Lattice gas on the bcc lattice, with a hard core, V₆, V₇, V₈ and V₉

The infinite bcc lattice consists of the integer points (x, y, z) with all three coordinates even or all odd, with metric R² = x² + y² + z². Each site has an occupation n = 0 or 1, and H = Σ V nᵢnⱼ, counting each pair once, with couplings labelled by symmetry class. No two particles may form a pair of class 1, 2, 3, 4 or 5.

class | R² | example | pairs per site
1 | 3 | (0,0,0) to (1,1,1) | 4
2 | 4 | (0,0,0) to (2,0,0) | 3
3 | 8 | (0,0,0) to (2,2,0) | 6
4 | 11 | (0,0,0) to (3,1,1) | 12
5 | 12 | (0,0,0) to (2,2,2) | 4
6 | 16 | (0,0,0) to (4,0,0) | 3
7 | 19 | (0,0,0) to (3,3,1) | 12
8 | 20 | (0,0,0) to (4,2,0) | 12
9 | 24 | (0,0,0) to (4,2,2) | 12

Bound the least energy per site E₀ at each density θ from 0 to close packing, for (V₆, V₇, V₈, V₉) = (8, −7, 5, 2), (−12, 5, −5, 8) and (−2, 1, −1, 1).

With spatial averages θ = ⟨n⟩ and P = ⟨nᵢnⱼ⟩, the energy per site is E = 3V₆P₆ + 12V₇P₇ + 12V₈P₈ + 12V₉P₉. An inequality that holds in every state of a small cluster can be averaged over all the cluster's symmetry images. That makes it a linear constraint on these moments in any configuration, periodic or not. Below, a, b, c, … are the values on a cluster's sites, in order, and brackets give the classes of their pairs. Coexisting domains of two structures attain the chord between their points (θ, E). Kanamori's method proves a chord to be E₀ by writing E minus the chord as a sum of nonnegative terms.

For (8, −7, 5, 2), E = 24P₆ − 84P₇ + 60P₈ + 24P₉. A search of periodic cells suggests these structures, with moments (θ, P₆, P₇, P₈, P₉):
I: the empty lattice; (0, 0, 0, 0, 0); E = 0
II: particles only at (0,0,0), with periods (3,3,1), (1,−3,3), (−3,1,3) (20-site cell, space group R-3m); (1/20, 0, 1/80, 0, 0); E = −21/20
III: particles only where 6x + 5y + 3z ≡ 0 mod 15 (15-site cell, space group I4/m); (1/15, 0, 1/45, 1/90, 0); E = −6/5

On the 10-site cluster a (0,0,0), b (2,0,0), c (4,2,0), d (3,3,1), e (0,0,2), f (4,0,2), g (1,3,3), k (2,0,4), l (4,0,4), m (0,2,4), add these lines, whose means follow the arrows:
  2(d + g) → 4θ
  −(ad + ag + dl + gl) − 2(bg + cg + de + dk + dm + fg) → −16P₇
  ac + af + ak + am + bl + cl + el + lm → 8P₈
Over 58 allowed states the least sum is 0, so L₁ = θ − 4P₇ + 2P₈ ≥ 0.
Chord I–II is exact, as E + 21θ = 21L₁ + 24P₆ + 18P₈ + 24P₉ ≥ 0.
On the 21-site cluster a (0,0,−2), b (−1,−1,−1), c (1,−1,−1), d (−1,1,−1), e (1,1,−1), f (0,−2,0), g (−2,0,0), k (0,0,0), l (2,0,0), m (−2,2,0), o (0,2,0), p (2,2,0), r (−1,−1,1), s (1,−1,1), t (−1,1,1), u (1,1,1), v (0,−2,2), w (−2,0,2), β (0,0,2), γ (2,0,2), ζ (0,2,2), add:
  −(a + b + c + d + e + f + g + k + l + m + o + p + r + s + t + u + v + w + β + γ + ζ) → −21θ
  aβ + fo + gl + mp + vζ + wγ → 6P₆
  bp + bγ + bζ + cm + cw + cζ + dv + dγ + ev + ew + ms + pr → 12P₇
  av + aw + aγ + aζ + fm + fp + fζ + gp + gγ + lm + lw + ov → 12P₈
  mv + mγ + pv + pw → 4P₉
Over 60 allowed states the least sum is −1, so L₂ = 1 − 21θ + 6P₆ + 12P₇ + 12P₈ + 4P₉ ≥ 0.
Chord II–III is not proved: E − (−9θ − 2/3) = 23L₁ + (2/3)L₂ + 20P₆ + 6P₈ + (64/3)P₉ ≥ 0 falls 1/15 short, at moments (1/18, 0, 1/72, 0, 0) for which no structure was found.
On a (0,0,0), b (4,0,0), c (0,2,0), d (1,3,1), e (0,0,2), f (1,1,3) [ac, ad, ae, af, cd, ce, cf, de, df, ef excluded; ab in class 6; bd, bf in 7; bc, be in 8], L₃ = ⟨b(1−a)(1−c)(1−d)(1−e)(1−f)⟩ = θ − P₆ − 2P₇ − 2P₈ ≥ 0.
On a (0,0,−2), b (−1,−1,−1), c (1,−1,−1), d (−1,1,−1), e (1,1,−1), f (0,−2,0), g (−2,0,0), k (0,0,0), l (2,0,0), m (0,2,0), o (2,2,0), p (−1,−1,1), r (1,−1,1), s (−1,1,1), t (1,1,1), u (0,0,2), v (2,0,2), w (0,2,2) [138 pairs excluded; au, fm, gl in 6; bo, bv, bw, cw, dv, op in 7; av, aw, fo, fw, go, gv in 8], the integer N = a+b+c+d+e+f+g+k+l+m+o+p+r+s+t+u+v+w has ⟨N⟩ = 18θ and ⟨N²⟩ = 18θ + 6P₆ + 12P₇ + 12P₈, so (N−1)(N−2) ≥ 0 gives L₄ = 1 − 18θ + 3P₆ + 6P₇ + 6P₈ ≥ 0.
Also 1/15 − θ = (1/5)L₃ + (1/15)L₄, so III is close-packed.

A linear program at fixed θ also bounds E₀, starting from the range that the one-site moment leaves each term alone (Fréchet's inequalities). The table gives its bound at the θ of II and III as larger clusters are admitted, and the worst gap there, relative to |E| = 6/5 of III.

θ | 1/20 | 1/15 | gap
each term alone (Fréchet) | −21/5 | −28/5 | 367%
plus L on ≤ 6 sites | −21/10 | −14/5 | 133%
plus L on ≤ 10 sites | −21/20 | −7/5 | 17%
plus L on ≤ 18 sites | −21/20 | −6/5 | 0
plus L on ≤ 21 sites | −21/20 | −6/5 | 0

For (−12, 5, −5, 8), E = −36P₆ + 60P₇ − 60P₈ + 96P₉. The candidates are:
I: θ = 0, E = 0
IV: particles only at (0,0,0), with periods (4,0,0), (0,4,0), (0,0,4) (16-site cell, space group Pm-3m); (1/16, 1/16, 0, 0, 0); E = −9/4
III: θ = 1/15, E = 2/3

Chord I–IV is exact, as E + 36θ = 36L₃ + 132P₇ + 12P₈ + 96P₉ ≥ 0.
On a (0,0,−2), b (2,0,−2), c (−1,1,−1), d (3,1,−1), e (0,−2,0), f (2,−2,0), g (0,2,0), k (2,2,0), l (−1,−1,1), m (3,−1,1), o (−1,1,1), p (3,1,1), r (0,0,2), s (2,0,2), t (0,2,2), u (2,2,2), add:
  c + d + l + m → 4θ
  −2(cd + lm) → −4P₆
  −(am + bl + cf + cs + cu + de + dr + dt + gm + kl + lu + mt) → −12P₇
  at + bu + et + fu − (cp + do + lp + mo) → 0, in class 8
  −2(cm + dl) → −4P₉
Over 62 allowed states the least sum is 0, so L₅ = θ − P₆ − 3P₇ − P₉ ≥ 0.
On a (0,0,−2), b (2,0,−2), c (−1,−1,−1), d (1,−1,−1), e (3,−1,−1), f (−1,1,−1), g (1,1,−1), k (3,1,−1), l (0,−2,0), m (2,−2,0), o (0,0,0), p (2,0,0), r (0,2,0), s (2,2,0), t (−1,−1,1), u (1,−1,1), v (3,−1,1), w (−1,1,1), β (1,1,1), γ (3,1,1), ζ (0,0,2), η (2,0,2), κ (0,2,2), ξ (2,2,2), add:
  −(a + b + d + g + l + m + o + p + r + s + u + w + β + γ + ζ + η + κ + ξ) → −18θ
  aζ + bη + lr + ms + wγ − (ce + fk + tv) → 2P₆
  aγ + bw + cκ + dκ + dξ + eξ + lγ + mw → 8P₇
  aη + aκ + bζ + bξ + ls + lκ + mr + mξ − (ck + cv + ef + et) → 4P₈
  aξ + bκ + lξ + mκ − (fv + kt) → 2P₉
Over 93 allowed states the least sum is −1, so L₆ = 1 − 18θ + 2P₆ + 8P₇ + 4P₈ + 2P₉ ≥ 0.
Chord IV–III is not proved: E − (700θ − 1403/30) = (679/5)L₃ + (184/15)L₄ + 6L₅ + (69/2)L₆ + 33P₉ ≥ 0 falls 23/30 short, at moments (1/15, 1/60, 1/60, 1/120, 0) for which no structure was found.
At θ = 1/16 the linear program's bound, with Fréchet's inequalities always kept, drops from −9/4 to −6 without L₃. No other single L matters there.

For (−2, 1, −1, 1), E = −6P₆ + 12P₇ − 12P₈ + 12P₉. The candidates are:
I: θ = 0, E = 0
V: particles only at (0,0,0), with periods (4,0,0), (2,4,0), (2,0,4) (16-site cell, space group I4/mmm); (1/16, 1/48, 0, 1/48, 0); E = −3/8
III: θ = 1/15, E = 2/15

Chord I–V is exact, as E + 6θ = 6L₃ + 24P₇ + 12P₉ ≥ 0.
Chord V–III is not proved: E − (122θ − 122/15) = (122/5)L₃ + (32/15)L₄ + 6L₆ ≥ 0 falls 2/15 short, at moments (1/15, 1/30, 0, 1/60, 1/30) for which no structure was found.
At θ = 1/16 the linear program's bound drops from −3/8 to −9/8 without L₃. No other single L matters there.

The searches whose results were kept took 2 s, with candidate clusters and inequalities already listed.